Quantum Max Cut on a graph with 9 vertices and 12 edges, with weights

On 9 qubits, hᵢⱼ = (1 − SWAPᵢⱼ)/2 projects on a singlet. Bound the top eigenvalue λ of Σ w hᵢⱼ over the 12 edges:
w = 3 on 2–3, 3–6, 3–9, 5–6, 6–9, 8–9
w = 2 on 1–9, 3–4, 6–7
w = 1 on 1–2, 4–5, 7–8

Bounds are rounded outwards (lower ones down, upper ones up). Percentages come from the printed bounds, and the share of λ that the matching achieves is rounded down.

Any state's score bounds λ from below. A maximum cut, {1,3,5,7,8} | {2,4,6,9}, misses 6–9, 7–8, and scores 23/2 as a product state. Singlets on the matching 2–3, 5–6, 8–9 leave 1/4 on the other edges, and score 9 + 18/4 = 13.5.

From above, a star of d edges has Σh ≤ (d+1)/2, so the positive parts of 2⟨h⟩ − 1 form a fractional matching. Its dual, yᵢ + yⱼ ≥ w with y = 2 on {3,6,9} and 1 on {2,5,8} (0 elsewhere), gives λ ≤ (27 + 9)/2 = 18.

Squares of Hermitian operators are nonnegative, and expand by h² = h and {hᵢⱼ, hᵢₖ} = (hᵢⱼ + hᵢₖ − hⱼₖ)/2. Images are under the 3 symmetries generated by (1 4 7)(2 5 8)(3 6 9).
  (3 − 2(h₁₂ + h₂₃))² = 9 − 6(h₁₂ + h₂₃) − 2h₁₃, weight 16, 3 images
  (10 − 5(h₁₉ + h₈₉) − 3(h₃₉ + h₆₉))² = 100 − 47.5(h₁₉ + h₈₉) − 31.5(h₃₉ + h₆₉) − 7.5(h₁₃ + h₁₆ + h₃₈ + h₆₈) − 12.5h₁₈ − 4.5h₃₆, weight 4, 3 images
  (3 − 2(h₃₆ + h₃₉ + h₆₉))² = 9 − 6(h₃₆ + h₃₉ + h₆₉), weight 3
The weighted sum is ≥ 0, with constant 3×16×9 + 3×4×100 + 3×9 = 1659. Dropping non-edges, each coefficient of −h should reach 96w:
  1–2, 4–5, 7–8: 16×6 = 96
  1–9, 3–4, 6–7: 4×47.5 = 190, short by 2 each
  2–3, 5–6, 8–9: 16×6 + 4×47.5 = 286, short by 2 each
  3–6, 3–9, 6–9: 4×4.5 + 2×4×31.5 + 3×6 = 288
Since h ≤ 1, λ ≤ (1659 + 12)/96 < 17.4063.

Diagonalization certifies 15.9174 ≤ λ ≤ 15.9175. Measured from the lower end, the stars are 13% off and these squares 9.4%. At level k of a hierarchy, a semidefinite program finds the best sum of squares of degree-k polynomials in Paulis or swaps:
  Pauli level 1 (12 moments): λ ≤ 22.9639, 44% off
  swap level 1 (138 moments): λ ≤ 16.4330, 3.2% off
  Pauli level 2 (138 moments, 0.1 s): λ ≤ 16.1892, 1.7% off
  swap level 1 plus products of two edges (351 moments, 0.3 s): λ ≤ 15.9388, 0.13% off

Uncertified ⟨h⟩ at swap level 1 (in brackets, one of several top eigenstates, symmetrized), for one edge of each symmetry class: 0.67 (0.54) on 1–2, 0.64 (0.60) on 1–9, 0.74 (0.78) on 2–3, 0.43 (0.41) on 3–6. The relaxation puts 12.303 on the 36 pairs within {1…9}, where a total spin ≥ 1/2 allows (9 − 1)(9 + 3)/8 = 12. That constraint alone gives 16.3261, closing 21% of the gap.

Total spin 9/2 scores 0. For each lower total spin S, the top eigenvalue, and its bound from swap level 1 with ⟨hS²⟩ = S(S+1)⟨h⟩ imposed:
  S = 7/2, irrep [8,1], dimension 9 − 1 = 8: x/2 ≈ 7.593, where x³ − 21x² + 96x − 117 = 0; bound 7.622
  S = 5/2, irrep [7,2], dimension 36 − 9 = 27: 12.012; bound 12.682
  S = 3/2, irrep [6,3], dimension 84 − 36 = 48: 15.121; bound 15.387
  S = 1/2, irrep [5,4], dimension 126 − 84 = 42: 15.917; bound 16.308
Only S = 1/2 has a bound reaching λ.

By the printed squares alone, the matching achieves 13.5/17.4063 ≥ 77.5% of λ.